O(4) quantum rotors on the breathing kagome lattice

Each site of the infinite breathing kagome lattice (up and down triangles share corners) has a unit vector n with 4 components, whose squared angular momentum L² has levels l(l + 2). A site has 2 up bonds and 2 down bonds.
H = ½ Σ L_i² − (3/2) Σ_up n_i·n_j − 3 Σ_down n_i·n_j.
Bound the ground-state energy per site, e.

Bounds are rounded outwards (lower ones down, upper ones up). Gaps come from the printed bounds.

Write the coupling as −(9/2)n·γn, where the matrix γ has 1/6 on up bonds and 1/3 on down bonds. Then −1 ≤ γ ≤ 1, and dropping L² gives e ≥ −9/2. Next give each bond the share |γ_ij| of its ends' kinetic energy. Its ground state is rotation invariant, and there it is |γ_ij| times the pendulum L² − 9 cos θ, with cos θ = n_i·n_j, which is tridiagonal on the zonal harmonics C_l, since cos θ C_l = ((l + 2)C_(l+1) + l C_(l−1))/(2l + 2). Its off-diagonal entries are negative, so putting any positive numbers in place of the C_l bounds it by the least ratio of a row's value to its C_l. Successive ratios C_l/C_(l−1) = 0.441, 0.277, 0.187, 0.16, 1, 1, … give at least −3.974. The shares add up to ½ per site, so e ≥ −1.987.

Completing a square gives L_i² ≥ div F_i − F_i² for any tangent field F_i. For a matrix B = b(γ), let F_i be the part of (Bn)_i tangent to the sphere, and s = n_i·(Bn)_i. Then L_i² ≥ 3(B_ii − s) + s² − (Bn)_i², and s² − 3s ≥ −9/4. What is left of H is a quadratic form in unit vectors, which its extreme eigenvalue bounds, so
e ≥ (3/2) tr b − 9/8 − ½ max(b² + 9γ),
with the trace taken per site and the maximum over −1 ≤ γ ≤ 1. Closed walks, with steps u = 1/6 and v = 1/3, give tr γ² = 2u² + 2v² = 5/18, tr γ³ = 2u³ + 2v³ = 1/12, tr γ⁴ = 6u⁴ + 16u²v² + 6v⁴ = 83/648, tr γ⁵ = 10u⁵ + 20u³v² + 20u²v³ + 10v⁵ = 95/1296 and tr γ⁶ = 22u⁶ + 96u⁴v² + 28u³v³ + 96u²v⁴ + 22v⁶ ≈ 0.0766, while tr γ = 0.
b = 2.63 − 1.71γ has tr b = 2.63 and b² + 9γ = 6.9169 + 0.0054γ + 2.9241γ² ≤ 9.847, so e ≥ −2.104.
b = 3 − 1.74γ − 0.78γ² has tr b ≈ 2.78333 and b² + 9γ = 9 − 1.44γ − 1.6524γ² + 2.7144γ³ + 0.6084γ⁴ ≤ 9.231, so e ≥ −1.566.
b = 3.03 − 1.54γ − 0.68γ² − 0.37γ³ has tr b ≈ 2.81028 and b² + 9γ = 9.1809 − 0.3324γ − 1.7492γ² − 0.1478γ³ + 1.602γ⁴ + 0.5032γ⁵ + 0.1369γ⁶ ≤ 9.197, so e ≥ −1.509.
The spherical model's b = √(9 − 9γ) has tr b ≥ 2.8398 by Gauss quadrature, so e ≥ −1.366, which is the spin-wave energy less 9/8.

From above, independent rotors with |ψ|² = exp(κ cos θ) have ⟨cos θ⟩ = m(κ) = I₂(κ)/I₁(κ) and energy (3/8)κm − (9/2)m². At κ = 4.7, m = 0.7032 and e ≤ −0.985. The bound from a Jastrow state, |ψ|² = exp(−0.42 × potential energy), is only −0.549. If |ψ|² is the distribution of the directions of correlated Gaussian vectors, the bound is only −0.879.

The table collects the lower bounds, by the degree of b. Gaps to −0.985 are relative to the best trial state's |e|, 0.985.
method | e ≥ | gap | seconds
single bonds | −1.987 | 102% | –
degree 1 | −2.104 | 114% | 0.005
degree 2 | −1.566 | 59% | 0.008
degree 3 | −1.509 | 53% | 0.01
degree 5 | −1.404 | 43% | 0.03
degree 8 | −1.376 | 40% | 0.1
square root | −1.366 | 39% | 0.1
So −1.366 ≤ e ≤ −0.985. Second-order perturbation theory gives −(9/4 + 9)/12 ≈ −0.938, above a trial state. Spin waves give −9/2 + 3/2 × 2.840 ≈ −0.24, above a trial state.

With the coupling scaled, and the better lower bound's gap relative to the size of the upper bound:
factor | e ≥ (bonds) | e ≥ (square root) | e ≤ | state | gap
1/8 | −0.0517 | −0.0209 | −0.0143 | Jastrow | 46%
1/4 | −0.196 | −0.088 | −0.054 | Jastrow | 63%
1/2 | −0.671 | −0.363 | −0.210 | Gaussian | 73%
2 | −5.17 | −4.11 | −3.60 | product | 14%
4 | −12.30 | −10.61 | −9.95 | product | 6.6%
16 | −59.97 | −56.09 | −54.94 | product | 2.1%